Ground state of 3 logarithmic charges on the interval (−2, 3) beside 3 fixed charges

3 classical unit charges move on the interval (−2, 3), with the pair energy −ln|x − x′|. Each also has the energy U(x) = −(3/2) ln|x + 2| − 2 ln|x| − (3/2) ln|x − 3|, from a charge 3/2 fixed at −2, a charge 2 fixed at 0 and a charge 3/2 fixed at 3. Find the lowest energy E₀, and how many charges lie on each side of 0.

Bounds, including the cost of any other n, are rounded outwards (lower ones down, upper ones up). Gaps come from the printed bounds.

With the order fixed, and the number n of charges left of 0, every term is convex, so the energy lies above its tangent plane and a stationary point is that sector's minimum. Following Stieltjes, let y = Π(x − x_i). The force on x_i from the other mobile charges is y″/(2y′), and must equal U′ = −(3/2)/(x + 2) − 2/x − (3/2)/(x − 3). So (x³ − x² − 6x)y″ + (10x² − 7x − 24)y′ vanishes at all 3 zeros of y, and is a multiple of y. The leading power fixes the factor as 36x + λ, with λ still free.

Moving 36xy to the left leaves a tridiagonal eigenvalue problem for λ:
1 ↦ −36x
x ↦ −26x² − 7x − 24
x² ↦ −14x³ − 16x² − 60x
x³ ↦ −27x³ − 108x²
The leading minors of λ minus this matrix, by the three-term recursion, are
λ
λ² + 7λ − 864
λ³ + 23λ² − 2312λ − 13824
λ⁴ + 50λ³ − 3203λ² − 86832λ + 933120

The last has 4 real roots. Each gives a y with a different n, as isolating its zeros in interval arithmetic shows, so every sector is covered. Σx and E use the unrounded zeros.
λ | Σx | zeros | n | E, at least
−75.054 | −3.432 | −1.665, −1.169, −0.598 | 3 | −4.0679
−30.859 | −0.276 | −1.56, −0.908, 2.193 | 2 | −9.3431
8.497 | 2.535 | −1.377, 1.503, 2.409 | 1 | −10.930469
47.417 | 5.315 | 0.971, 1.817, 2.527 | 0 | −9.0201
Each sector attains its E, so −10.930469 ≤ E₀ ≤ −10.930468, with n = 1. Any other n costs at least 1.5 more. For n = 1, y ≈ x³ − 2.535x² − 1.765x + 4.986.

Cluster bounds, for comparison. Averaging over all subsets of m charges, E is 6/(m(m − 1)) times the mean energy of a subset in the weaker field tU, with t = (m − 1)/2. The same equation gives a subset's minimum. The last column is the gap per pair, relative to the unit coupling.
m | t | best positions | minimum | factor | lower bound | gap
2 | 1/2 | −1.367, 2.184 | −4.04454 | 3 | −12.134 | 40%